Order of two Bloch levels at Y in an orthorhombic lattice with space group Pmn2₁

A particle in the infinite continuum has H = −∇² + V, with

V = −0.5 C₁ − 0.3 C₂ + 0.3 C₃ + 0.3 C₄
C₁ = cos x sin z
C₂ = cos y
C₃ = sin y cos z
C₄ = sin 2z

The coordinates are the phases bᵢ·r of the cell's reciprocal basis, so ∇² = ∂x² + 1.5∂y² + 0.5∂z², with energies in units of ħ²b₁²/2m. Reciprocal vectors G = (h, j, l) have integer entries, and |G|² = h² + 1.5j² + 0.5l².

At Bloch vector k = (0, 1/2, 0), sector A is even under (x, y, z) → (−x, y, z), and odd under (−x + π, −y, z + π). Sector B is even under (−x, y, z) and (x + π, −y, z + π). Bound their lowest levels, E_A and E_B, and Δ = E_B − E_A.

Bounds are rounded outwards (lower ones down, upper ones up), and each term in a sum's upper bound is rounded up. Percentages, and bounds on Δ for this V, come from the printed numbers.

Term by term V ≥ −(0.5×1 + 0.3×1 + 0.3×1 + 0.3×1) = −1.4, and subdividing the cell proves V ≥ v = −1.04.

Sector A has symmetrized waves of kinetic energy 0.375, 0.875, 0.875, …, of which six are needed.

function | kinetic energy t | mean square
f₁ = sin(y/2) | 0.375 | 1/2
f₂ = cos(y/2) cos z | 0.875 | 1/4
f₃ = cos x sin(y/2) sin z | 1.875 | 1/8
f₄ = sin(y/2) sin 2z | 2.375 | 1/4
f₅ = sin(3y/2) | 3.375 | 1/2
f₆ = cos(3y/2) cos z | 3.875 | 1/4

C₁f₁ = f₃
C₂f₁ = −(1/2) f₁ + (1/2) f₅
C₃f₁ = (1/2) f₂ − (1/2) f₆
C₄f₁ = f₄
Vf₁ = 0.15 f₁ + 0.15 f₂ − 0.5 f₃ + 0.3 f₄ − 0.15 f₅ − 0.15 f₆

So f₁ has energy θ = 0.375 + 0.15 = 0.525, and squared couplings (after normalization) w₂ = 0.15²/2 = 0.01125, w₃ = 0.5²/4 = 0.0625, w₄ = 0.3²/2 = 0.045, w₅ = 0.15² = 0.0225 and w₆ = 0.15²/2 = 0.01125. W = V − v is nonnegative with mean 1.19 in f₁, so Cauchy–Schwarz gives W ≥ |Wf₁⟩⟨Wf₁|/⟨f₁, Wf₁⟩ (Aronszajn). This rank-one term lifts the lowest level of −∇² + v from −0.665 to at least E, for any E between that and the next level, −0.165, at which Σ w/(t + v − E) ≤ 1.19²/(E + 0.665) − 1.19. At E = −0.18 the left side is 0.01125/0.015 + 0.0625/1.015 + 0.045/1.515 + 0.0225/2.515 + 0.01125/3.015 ≤ 0.750 + 0.062 + 0.030 + 0.009 + 0.004 = 0.855 and the right is at least 1.729, so E_A ≥ −0.18. V averages 0.15 in f₃, so f₁ + u f₃ has energy (0.525 − 0.25 u + 0.50625 u²)/(1 + 0.25 u²), and u = 0.32 gives E_A ≤ 0.49.

Sector B starts at t = 0.375, 0.875, 0.875, …, of which six are needed.

function | t | mean square
g₁ = cos(y/2) | 0.375 | 1/2
g₂ = sin(y/2) cos z | 0.875 | 1/4
g₃ = cos x cos(y/2) sin z | 1.875 | 1/8
g₄ = cos(y/2) sin 2z | 2.375 | 1/4
g₅ = cos(3y/2) | 3.375 | 1/2
g₆ = sin(3y/2) cos z | 3.875 | 1/4

C₁g₁ = g₃
C₂g₁ = (1/2) g₁ + (1/2) g₅
C₃g₁ = (1/2) g₂ + (1/2) g₆
C₄g₁ = g₄
Vg₁ = −0.15 g₁ + 0.15 g₂ − 0.5 g₃ + 0.3 g₄ − 0.15 g₅ + 0.15 g₆

Here θ = 0.375 − 0.15 = 0.225, and w₂ = 0.15²/2 = 0.01125, w₃ = 0.5²/4 = 0.0625, w₄ = 0.3²/2 = 0.045, w₅ = 0.15² = 0.0225 and w₆ = 0.15²/2 = 0.01125. Now W has mean 0.89, and E = −0.19 lies between −0.665 and −0.165. The sum is 0.01125/0.025 + 0.0625/1.025 + 0.045/1.525 + 0.0225/2.525 + 0.01125/3.025 ≤ 0.450 + 0.061 + 0.030 + 0.009 + 0.004 = 0.554, against 0.89²/0.475 − 0.89 ≥ 0.777, so E_B ≥ −0.19. V averages −0.15 in g₃, so g₁ + u g₃ has energy (0.225 − 0.25 u + 0.43125 u²)/(1 + 0.25 u²), and u = 0.32 gives E_B ≤ 0.19.

So far −0.68 ≤ Δ ≤ 0.37, which leaves the order open. Now let P project on a sector's n functions of least kinetic energy, listed above or not. Ritz's upper bound ignores the rest. Schur's lower bound keeps the couplings to them, but lowers V to −1.04 among them. Aronszajn's lowers W = V + 1.04 ≥ 0 to WP(PWP)⁻¹PW, and also bounds the second level, which Temple's inequality needs.

sector | n | Ritz (upper) | Schur | Aronszajn | Temple | (upper − best lower)/splitting | time
A | 1 | 0.53 | −0.19 | −0.18 | no bound | 283% | 4 ms
A | 3 | 0.47 | 0.19 | 0.25 | no bound | 88% | 3 ms
A | 8 | 0.408 | 0.380 | 0.382 | −0.083 | 10% | 3 ms
A | 21 | 0.3901 | 0.3885 | 0.3886 | 0.3463 | 0.60% | 4 ms
A | 50 | 0.3888763 | 0.3888722 | 0.3888722 | 0.3885773 | 0.0016% | 8 ms
B | 1 | 0.23 | −0.20 | −0.19 | no bound | 167% | 4 ms
B | 3 | 0.22 | 0.07 | 0.09 | −1.41 | 52% | 4 ms
B | 8 | 0.149 | 0.133 | 0.133 | 0.087 | 6.4% | 4 ms
B | 21 | 0.13822 | 0.13746 | 0.13749 | 0.13255 | 0.29% | 6 ms
B | 50 | 0.1375846 | 0.1375826 | 0.1375826 | 0.1375533 | 0.00080% | 9 ms

Hence −0.2512937 ≤ Δ ≤ −0.2512876, and B is lower. Among all the levels at this k (uncertified), E_A is band 2 and E_B is band 1.

First-order perturbation theory gives Δ = −0.3. Second order gives 0.525 − 0.01125/0.5 − 0.0625/1.5 − 0.045/2 − 0.0225/3 − 0.01125/3.5 ≈ 0.4276 for A, which is provably too high, by about 15% of |Δ|. For B it gives 0.225 − 0.01125/0.5 − 0.0625/1.5 − 0.045/2 − 0.0225/3 − 0.01125/3.5 ≈ 0.1276, which is provably too low, by about 4.0% of |Δ|.

By Hellmann–Feynman, ⟨C⟩ is a level's slope in that term's amplitude. The means in the converged states are uncertified, and the last column is proved.

term | mean in f₁ | in state A | in g₁ | in state B | Δ without the term
C₁ | 0 | 0.16 | 0 | 0.16 | [−0.251, −0.250]
C₂ | −1/2 | −0.12 | 1/2 | 0.53 | [−0.000001, 0.000001]
C₃ | 0 | −0.30 | 0 | −0.11 | [−0.300, −0.299]
C₄ | 0 | −0.28 | 0 | −0.15 | [−0.271, −0.270]